Lowest level of a quantum-well structure with 250 meV barriers

In this cross-section the outer rectangles reach to infinity. The inner columns are 6, 4 and 8 nm wide, and the inner rows, from the top, 8 and 6 nm high.

  1    2   [3]   4    5
  6   [7]  [8]   9   10
 11  [12] [13] [14]  15
 16  [17]  18  [19]  20

Brackets mark the well material, with V = 0 and effective mass m = 0.067. Elsewhere V = 250 meV and m = 0.092. Bound the lowest level E of −∇·c∇ + V in the plane, where c = (38.1/m) meV·nm², and its binding energy below the continuum of the quantum wells. Where is the coarse lower bound's slack?

Bounds, including those on the binding energy, are rounded outwards (lower ones down, upper ones up). Gaps and binding energies come from the printed bounds.

In meV and nm, c = 568.7 in the well and 414.1 outside. Motion along any one column or row costs at least that line's one-dimensional lowest level ε.

line | well widths | ε ≥
column 1, 6, 11, 16 | no well | 250
column 2, 7, 12, 17 | unbounded | 0
column 3, 8, 13, 18 | unbounded | 0
column 4, 9, 14, 19 | unbounded | 0
column 5, 10, 15, 20 | no well | 250
row 1, 2, 3, 4, 5 | 4 nm | 96.2
row 6, 7, 8, 9, 10 | 10 nm | 30.5
row 11, 12, 13, 14, 15 | 18 nm | 12
row 16, 17, 18, 19, 20 | 6 nm and 8 nm | 41.8

The outermost lines put the continuum's edge between 41.805 and 41.806. With ε as the potential along the other axis, and the smaller c throughout, the adiabatic bound is E ≥ 9.6 by columns and 28.8 by rows. Hard walls around a 10×14 nm rectangle give E ≤ 568.7×37π²/2450 ≤ 84.8, too high to show binding.

Hersch's method gives each shared border its own number p, and adds p∫ψ² over that border to the energy on one side and −p∫ψ² on the other, which changes nothing in total. Each rectangle then separates into intervals with these Robin coefficients at their ends (c∂ψ/∂n + pψ = 0), and E is at least the lowest rectangle's level. The table gives each interval's two coefficients and its ground state, with rounded constants and coordinates measured within the rectangle, and adds up the exact levels, each rounded down.

rectangle | x ends: ground state | y ends: ground state | level ≥
1 | (open, −160): exp(0.386x) | (−250, open): exp(−0.604y) | 250 − 61.9 − 151.0 = 37.1
2 | (160, −120): sinh(0.287x + 0.96) | (−270, open): exp(−0.652y) | 250 − 34.2 − 176.1 = 39.7
3 | (120, 295): cos(0.368x − 0.52) | (−150, open): exp(−0.264y) | 77.1 − 39.6 = 37.5
4 | (−295, 290): cosh(0.712(8−x) + 2.4) | (−10, open): exp(−0.0241y) | 250 − 210.2 − 0.3 = 39.5
5 | (−290, open): exp(−0.700x) | (−55, open): exp(−0.133y) | 250 − 203.1 − 7.4 = 39.5
6 | (open, −305): exp(0.736x) | (0, 250): cos(0.163y) | 250 − 224.7 + 11.0 = 36.3
7 | (305, 0): cos(0.202(6−x)) | (−10, 270): sin(0.144(8−y) + 0.30) | 23.1 + 11.8 = 34.9
8 | (0, 225): cos(0.251x) | (−50, 150): sinh(0.0287(8−y) + 0.11) | 35.8 − 0.5 = 35.3
9 | (−225, 40): cosh(0.543(8−x) + 0.18) | (−195, 10): cosh(0.471(8−y) + 0.051) | 250 − 122.4 − 92.0 = 35.6
10 | (−40, open): exp(−0.0966x) | (−295, 55): cosh(0.712(8−y) + 0.19) | 250 − 3.9 − 210.2 = 35.9
11 | (open, −300): exp(0.724x) | (45, 0): cos(0.122(6−y)) | 250 − 217.4 + 6.1 = 38.7
12 | (300, −5): sin(0.195x + 0.35) | (100, 10): cos(0.158y − 0.84) | 21.6 + 14.2 = 35.8
13 | (5, 30): cos(0.121x − 0.073) | (165, 50): cos(0.218y − 0.93) | 8.3 + 27.0 = 35.3
14 | (−30, 310): sin(0.117(8−x) + 0.21) | (40, 195): sin(0.219(6−y) + 0.57) | 7.7 + 27.2 = 34.9
15 | (−310, open): exp(−0.749x) | (15, 295): sin(0.234(6−y) + 0.32) | 250 − 232.1 + 22.7 = 40.6
16 | (open, −290): exp(0.700x) | (open, −45): exp(0.109y) | 250 − 203.1 − 4.9 = 42.0
17 | (290, 180): sin(0.306x + 0.54) | (open, −100): exp(0.176y) | 53.1 − 17.6 = 35.5
18 | (−180, −220): cosh(0.594x − 0.93) | (open, −165): exp(0.398y) | 250 − 146.2 − 65.8 = 38.0
19 | (220, 295): sin(0.260(8−x) + 0.47) | (open, −40): exp(0.0703y) | 38.5 − 2.9 = 35.6
20 | (−295, open): exp(−0.712x) | (open, −15): exp(0.0362y) | 250 − 210.2 − 0.6 = 39.2

Hence E ≥ 34.9, set by rectangles 7 and 14. Subdividing tightens this. Each row below uses the optimal p on its grid for the lower bound, and Rayleigh–Ritz with piecewise biquadratic functions for the upper one. Those end in exponential tails.

parts per inner side | per open side | numbers p | lower | upper | gap/binding | time
1 | 1 | 31 | 35.56 | 40.39 | 114% | 6 ms
2 | 2 | 142 | 36.85 | 38.08 | 29% | 20 ms
4 | 4 | 604 | 37.37 | 37.66 | 6.9% | 50 ms
8 | 8 | 2488 | 37.523 | 37.586 | 1.5% | 0.2 s
16 | 17 | 10676 | 37.565 | 37.581 | 0.38% | 1.5 s

It binds by 4.224 to 4.241 meV (the table divides by the first), where the adiabatic bound allows 13.1 and the certificate 7.0.

With undivided rectangles, the best p makes all 20 levels equal, and their Lagrange multipliers act as probabilities. On the best trial state the 20 inequalities have a total slack of 37.581 − 35.56 ≈ 2.0. The shares, uncertified, are:

rectangle | multiplier | trial probability | slack
12 | 15.8% | 18.1% | 3.0%
13 | 16.5% | 16.3% | 11.6%
7 | 14.7% | 16.2% | 0.8%
19 | 18.7% | 15.0% | 12.2%
14 | 14.5% | 13.5% | 20.0%
8 | 11.0% | 11.3% | 4.7%
17 | 4.1% | 4.5% | 4.6%
18 | 1.5% | 1.7% | 19.1%
9 | 1.0% | 1.2% | 20.7%
3 | 0.5% | 0.5% | 0.7%
2 | 0.2% | 0.2% | 1.7%
the other nine together | 1.5% | 1.5% | 0.9%